The monomer–dimer gas on the hexagonal diamond lattice

The infinite hexagonal diamond lattice has sites A, B, C and D in each cell (r₁,r₂,r₃). The bonds are A–B, A–B(−1,0,0), A–B(0,−1,0), A–D(0,0,−1), B–C, C–D, C–D(1,0,0), C–D(0,1,0) and their translates, where a bare letter means cell 0. Dimers cover bonds, no two sharing a site, with activity z = 1. Bound the pressure p = lim (ln Z)/N per site.

Bounds are rounded outwards (lower ones down, upper ones up). Gaps and percentages come from the printed numbers.

By Heilmann–Lieb the matching polynomial's roots are real, with squares x ≤ 4(4 − 1) = 12. So p is the mean of g(x) = ½ ln(1 + x), whose derivatives alternate in sign. By Godsil, ⟨xᵏ⟩ counts closed walks of length 2k on the tree of self-avoiding paths.

From any site, the paths of 1, 2, … steps number 4, 12, 36, 108, 324, and the closed walks of 2, 4, … steps 4, 4² + 4×3 = 28, 4³ + 2×4×12 + 4×3² + 36 = 232, then 2092 and 19864.
With eight rings of 6 bonds per cell, the mean first departs from that on the tree of all non-reversing paths at k = 6: 195352 − 12×8/4 = 195328.

For k = 0, 1, …, the moments mₖ = ⟨xᵏ⟩ begin 1, 4, 28, 232, 2092, 19864, 195328, 1969888. The means of (12 − x)xᵏ begin 8, 20, 104, 692, 5240, 43040.

A Gauss, Radau or Lobatto rule replaces the spectrum by a few weighted nodes with the same moments up to order K, fixing none, one or both ends of x's range as nodes. The others are the roots of a polynomial that is orthogonal under the weight which vanishes at those ends. The rule integrates a Hermite interpolant of g, whose remainder has one sign, so rules with a node at 0 give lower bounds and the others upper bounds.
K = 1: Lobatto gives (2/3) g(0) + (1/3) g(12), so p ≥ 0.427.
   Gauss gives g(4), so p ≤ 0.805.
K = 2: Radau gives (3/7) g(0) + (4/7) g(7), so p ≥ 0.594.
   Radau gives (16/19) g(5/2) + (3/19) g(12) ≈ 0.5275 + 0.2025, so p ≤ 0.730.
K = 3: Lobatto gives (9/26) g(0) + (125/221) g(26/5) + (3/34) g(12) ≈ 0 + 0.516 + 0.113, so p ≥ 0.629.
   Gauss, from the roots of x² − 10x + 12, gives 0.6387 g(5 − √13) + 0.3613 g(5 + √13) ≈ 0.279 + 0.409, so p ≤ 0.688.
K = 4: Radau, from the roots of x² − 13x + 33, gives (3/11) g(0) + 0.4832 g((13 − √37)/2) + 0.2441 g((13 + √37)/2) ≈ 0 + 0.361 + 0.287, so p ≥ 0.648.
   Radau, from the roots of x² − 8x + 7, gives (6/11) g(1) + (2/5) g(7) + (3/55) g(12) ≈ 0.189 + 0.416 + 0.070, so p ≤ 0.675.
K = 5: Lobatto, from the roots of 7x² − 76x + 153, gives (4/17) g(0) + 0.43474 g((38 − √373)/7) + 0.29382 g((38 + √373)/7) + (3/83) g(12) ≈ 0 + 0.2826 + 0.3258 + 0.0464, so p ≥ 0.654.
   Gauss, from the roots of x³ − 16x² + 63x − 36, gives 0.4531 g(0.6857) + 0.3741 g(5.181) + 0.1728 g(10.13) ≈ 0.1183 + 0.3407 + 0.2082, so p ≤ 0.668.
K = 6: Radau, from the roots of 27x³ − 511x² + 2728x − 3579, gives (237/1193) g(0) + 0.37632 g(1.9522) + 0.296635 g(6.45566) + 0.128387 g(10.5181) ≈ 0 + 0.20369 + 0.29797 + 0.15688, so p ≥ 0.6585.
   Radau, from the roots of 36x³ − 497x² + 1636x − 743, gives 0.4025 g(0.5390) + 0.3519 g(4.245) + 0.2207 g(9.022) + (237/9529) g(12) ≈ 0.0868 + 0.2916 + 0.2543 + 0.0319, so p ≤ 0.6646.

Gaps are relative to the last row's midpoint, p ≈ 0.661, and some odd K are skipped.
K | p ≥ | p ≤ | gap/p
6 | 0.6585 | 0.6646 | 0.92%
7 | 0.6598 | 0.6629 | 0.47%
8 | 0.6607 | 0.6623 | 0.24%
10 | 0.66126 | 0.66166 | 0.061%
12 | 0.66140 | 0.66151 | 0.017%
14 | 0.661438 | 0.661468 | 0.0045%
16 | 0.6614487 | 0.6614568 | 0.0012%
These rules and 16 exact moments took 3 s. The Mayer series begins 2 − 7 + 116/3 − 523/2 ≈ −227.8, with growing terms. At K = 8, knowing only x ≤ 24 gives p ≤ 0.6626, and having no ceiling p ≤ 0.6629, which multiply the gap by 1.2 and 1.4.

The covered share of the sites is ρ = ⟨zx/(1 + zx)⟩. Its derivatives in x alternate too, and the rules without the top node are Padé approximants. These are the first few.
ρ ≤ 4z/(1 + 4z) = 0.8000
ρ ≥ 4z/(1 + 7z) = 0.5000
ρ ≤ (4z + 12z²)/(1 + 10z + 12z²) ≤ 0.6957
ρ ≥ (4z + 24z²)/(1 + 13z + 33z²) ≥ 0.5957
ρ ≤ (4z + 36z² + 36z³)/(1 + 16z + 63z² + 36z³) ≤ 0.6552
K = 16 gives 0.634937 ≤ ρ ≤ 0.635016. The Bethe approximation, which ignores rings, gives p ≈ 0.661355, and that lies 0.014% of p below the lower bound. As z → ∞, the upper rule for ½⟨ln x⟩ puts the entropy of close-packed dimers at most 0.3236 per site, where the Brègman–Kahn–Lovász bound ln(4!)/8 is 0.3973.